Bounds on BH₃⁶⁺ (line, R = 1.25 bohr) carried over from other molecules

Two electrons move in the continuum around fixed nuclei: B, H(1), H(2) and H(3) lie on a line in that order, with spacing R, where R = 1.25. In atomic units Ĥ = h₁ + h₂ + 1/r₁₂, with h = −∇²/2 − 5/r_B − 1/r_H(1) − 1/r_H(2) − 1/r_H(3). Energies omit the nuclear repulsion, 2·1/1.25 + 5/1.25 + 1/2.5 + 5/2.5 + 5/3.75 ≈ 9.333. The point group is C∞v, of whose rotations about the z axis only multiples of 45° are used to sort the states. How well do certified results for other charges and sizes bound the energy E of its lowest singlet and triplet, with no new integral?

Bounds are rounded outwards (lower ones down, upper ones up), with L/κ and its weighted sum rounded down and the cost of missing charge up. Percentages come from the printed numbers.

Let another molecule have the certified lower bound L, and fit on some of these centres when enlarged κ times. Scaling gives κT − ΣZ/r + 1/r₁₂ ≥ L/κ with its charges Z, where T is the kinetic energy. From a library of solved molecules of comparable charge and size, a linear program picks some, with weights w that use no more repulsion than Ĥ has (Σw ≤ 1), and leave a share t = 1 − Σwκ ≥ 0 of T. If charges totalling z are missing once w is rounded down, they and tT are bounded like a hydrogenic atom, which costs z²/t for singlets and 5z²/(8t) for triplets. Then E is at least Σ wL/κ less that cost. Each row names a molecule, its charges and the centres that it is put on, and κ is the first two centres' distance here over that in the molecule (rounded up if irrational).

singlets of diatomics | L | κ | Z at B | Z at H(1) | Z at H(2) | Z at H(3) | L/κ | w
LiHe³⁺ (3, 2) on B, H(1) | −8.620 | 1.25/3 = 5/12 | 3 | 2 | 0 | 0 | −20.688 | 0.022
BeHe⁴⁺ (4, 2) on B, H(1) | −14.991 | 1.25/3 = 5/12 | 4 | 2 | 0 | 0 | −35.979 | 0.011
BeLi⁵⁺ (4, 3) on B, H(1) | −16.063 | 1.25/2.5 = 0.5 | 4 | 3 | 0 | 0 | −32.126 | 0.311
BLi⁶⁺ (5, 3) on B, H(2) | −24.434 | 2.5/2.5 = 1 | 5 | 0 | 3 | 0 | −24.434 | 0.272
B₂⁸⁺ (5, 5) on B, H(3) | −29.508 | 3.75/2 = 1.875 | 5 | 0 | 0 | 5 | −15.738 | 0.2
NH⁶⁺ (7, 1) on B, H(2) | −45.582 | 2.5/2.5 = 1 | 7 | 0 | 1 | 0 | −45.582 | 0.183
weighted sum |  | 0.99925 | 4.995 | 0.999 | 0.999 | 1 | −28.9773 | 0.999

With z = 0.005 + 0.001 + 0.001 and t = 0.00075, E ≥ −28.9773 − 0.0654 = −29.0427.

singlets of up to three centres | L | κ | Z at B | Z at H(1) | Z at H(2) | Z at H(3) | L/κ | w
CH₂⁶⁺ (1, 1, 6) on H(3), H(2), B | −34.074 | 1.25/1 = 1.25 | 6 | 0 | 1 | 1 | −27.260 | 0.1
BHeH⁶⁺ (2, 1, 5) on H(3), H(2), B | −24.367 | 1.25/1 = 1.25 | 5 | 0 | 1 | 2 | −19.494 | 0.449
BeHeH⁵⁺ (4, 1, 2) on B, H(1), H(2) | −15.660 | 1.25/2 = 0.625 | 4 | 1 | 2 | 0 | −25.056 | 0.155
CHeH⁷⁺ (6, 1, 2) on B, H(1), H(2) | −35.076 | 1.25/1.5 = 5/6 | 6 | 1 | 2 | 0 | −42.092 | 0.069
LiHe³⁺ (3, 2) on B, H(1) | −8.620 | 1.25/3 = 5/12 | 3 | 2 | 0 | 0 | −20.688 | 0.116
NB¹⁰⁺ (7, 5) on B, H(1) | −52.809 | 1.25/1.25 = 1 | 7 | 5 | 0 | 0 | −52.809 | 0.108
weighted sum |  | 23927/24000 | 4.983 | 0.996 | 0.997 | 0.998 | −26.3701 | 0.997

With z = 0.017 + 0.004 + 0.003 + 0.002 and t = 73/24000, E ≥ −26.3701 − 0.2223 = −26.5924.

singlets of up to four centres | L | κ | Z at B | Z at H(1) | Z at H(2) | Z at H(3) | L/κ | w
LiHeH₂⁵⁺ (3, 1, 1, 2) on B, H(1), H(2), H(3) | −9.020 | 1.25/2.5 = 0.5 | 3 | 1 | 1 | 2 | −18.040 | 0.25
CH₃⁷⁺ (6, 1, 1, 1) on B, H(1), H(2), H(3) | −36.083 | 1.25/1 = 1.25 | 6 | 1 | 1 | 1 | −28.867 | 0.5
BH⁴⁺ (5, 1) on B, H(1) | −23.636 | 1.25/1.25 = 1 | 5 | 1 | 0 | 0 | −23.636 | 1/12
BHe⁵⁺ (5, 2) on B, H(1) | −25.252 | 1.25/1.25 = 1 | 5 | 2 | 0 | 0 | −25.252 | 1/12
BLi⁶⁺ (5, 3) on B, H(2) | −24.434 | 2.5/2.5 = 1 | 5 | 0 | 3 | 0 | −24.434 | 1/12
weighted sum |  | 1 | 5 | 1 | 1 | 1 | −25.0537 | 1

No charge is missing, so E ≥ −25.0537. From above, the library's best singlet trial function for this shape, that of CH₃⁷⁺ (6, 1, 1, 1) on B, H(1), H(2), H(3), with κ = 1.25, has T ≤ 32.378, 1/r₁₂ ≤ 3.437 and Σ1/r ≥ 11.368 at B, 2.014 at H(1), 1.003 at H(2) and 0.668 at H(3), so E ≤ 32.378/1.25² + (3.437 − 5·11.368 − 2.014 − 1.003 − 0.668)/1.25 ≤ −24.948.

triplets of diatomics | L | κ | Z at B | Z at H(1) | Z at H(2) | Z at H(3) | L/κ | w
LiHe³⁺ (3, 2) on B, H(1) | −7.841 | 1.25/3 = 5/12 | 3 | 2 | 0 | 0 | −18.819 | 0.007
LiHe³⁺ (3, 2) on H(3), H(2) | −7.841 | 1.25/3 = 5/12 | 0 | 0 | 2 | 3 | −18.819 | 0.009
BHe⁵⁺ (5, 2) on B, H(1) | −17.661 | 1.25/2 = 0.625 | 5 | 2 | 0 | 0 | −28.258 | 0.4
BLi⁶⁺ (5, 3) on B, H(2) | −19.815 | 2.5/2.5 = 1 | 5 | 0 | 3 | 0 | −19.815 | 0.327
B₂⁸⁺ (5, 5) on B, H(3) | −29.508 | 3.75/2 = 1.875 | 5 | 0 | 0 | 5 | −15.738 | 0.194
CLi⁷⁺ (6, 3) on B, H(1) | −27.979 | 1.25/1.5 = 5/6 | 6 | 3 | 0 | 0 | −33.575 | 0.061
weighted sum |  | 0.99825 | 4.992 | 0.997 | 0.999 | 0.997 | −23.1851 | 0.998

With z = 0.008 + 0.003 + 0.001 + 0.003 and t = 0.00175, E ≥ −23.1851 − 0.0804 = −23.2655.

triplets of up to three centres | L | κ | Z at B | Z at H(1) | Z at H(2) | Z at H(3) | L/κ | w
BHeH⁶⁺ (5, 1, 2) on B, H(1), H(3) | −18.690 | 1.25/1 = 1.25 | 5 | 1 | 0 | 2 | −14.952 | 0.5
BeHeH⁵⁺ (4, 1, 2) on B, H(1), H(2) | −12.305 | 1.25/2 = 0.625 | 4 | 1 | 2 | 0 | −19.688 | 0.2
BHeH⁶⁺ (5, 1, 2) on B, H(1), H(2) | −18.204 | 1.25/1.5 = 5/6 | 5 | 1 | 2 | 0 | −21.845 | 0.1
CHeH⁷⁺ (6, 1, 2) on B, H(1), H(2) | −24.602 | 1.25/1.5 = 5/6 | 6 | 1 | 2 | 0 | −29.523 | 0.2
weighted sum |  | 1 | 5 | 1 | 1 | 1 | −19.5027 | 1

No charge is missing, so E ≥ −19.5027.

triplets of up to four centres | L | κ | Z at B | Z at H(1) | Z at H(2) | Z at H(3) | L/κ | w
LiH₃⁴⁺ (3, 1, 1, 1) on B, H(1), H(2), H(3) | −7.125 | 1.25/2.5 = 0.5 | 3 | 1 | 1 | 1 | −14.250 | 1/3
CH₃⁷⁺ (6, 1, 1, 1) on B, H(1), H(2), H(3) | −25.898 | 1.25/1 = 1.25 | 6 | 1 | 1 | 1 | −20.719 | 2/3
weighted sum |  | 1 | 5 | 1 | 1 | 1 | −18.5627 | 1

No charge is missing, so E ≥ −18.5627. From above, the library's best triplet trial function for this shape, that of CH₃⁷⁺ (6, 1, 1, 1) on B, H(1), H(2), H(3), with κ = 1.25, has T ≤ 21.352, 1/r₁₂ ≤ 1.083 and Σ1/r ≥ 7.226 at B, 2.815 at H(1), 1.356 at H(2) and 0.797 at H(3), so E ≤ 21.352/1.25² + (1.083 − 5·7.226 − 2.815 − 1.356 − 0.797)/1.25 ≤ −18.346.

Solving this system directly shows the losses. In brackets is each bound's distance from the direct upper bound, relative to the ionization energy (the ion's ground energy, from a separate trial function, less this level's upper bound: −13.970 + 24.972 = 11.002 for ¹Σ⁺, −13.970 + 18.386 = 4.416 for ³Σ⁺):

spin | direct enclosure | direct, without electron repulsion | carried lower bounds | carried upper bound
singlet | [−24.9727639, −24.9727510] | −27.944 (27%) | −29.0427 (37%), −26.5924 (15%), −25.0537 (0.74%) | −24.948 (0.22%)
triplet | [−18.386911, −18.386508] | −19.308 (21%) | −23.2655 (110%), −19.5027 (25%), −18.5627 (4.0%) | −18.346 (0.92%)

The carried bounds alone put the triplet at least 6.3853 above the singlet.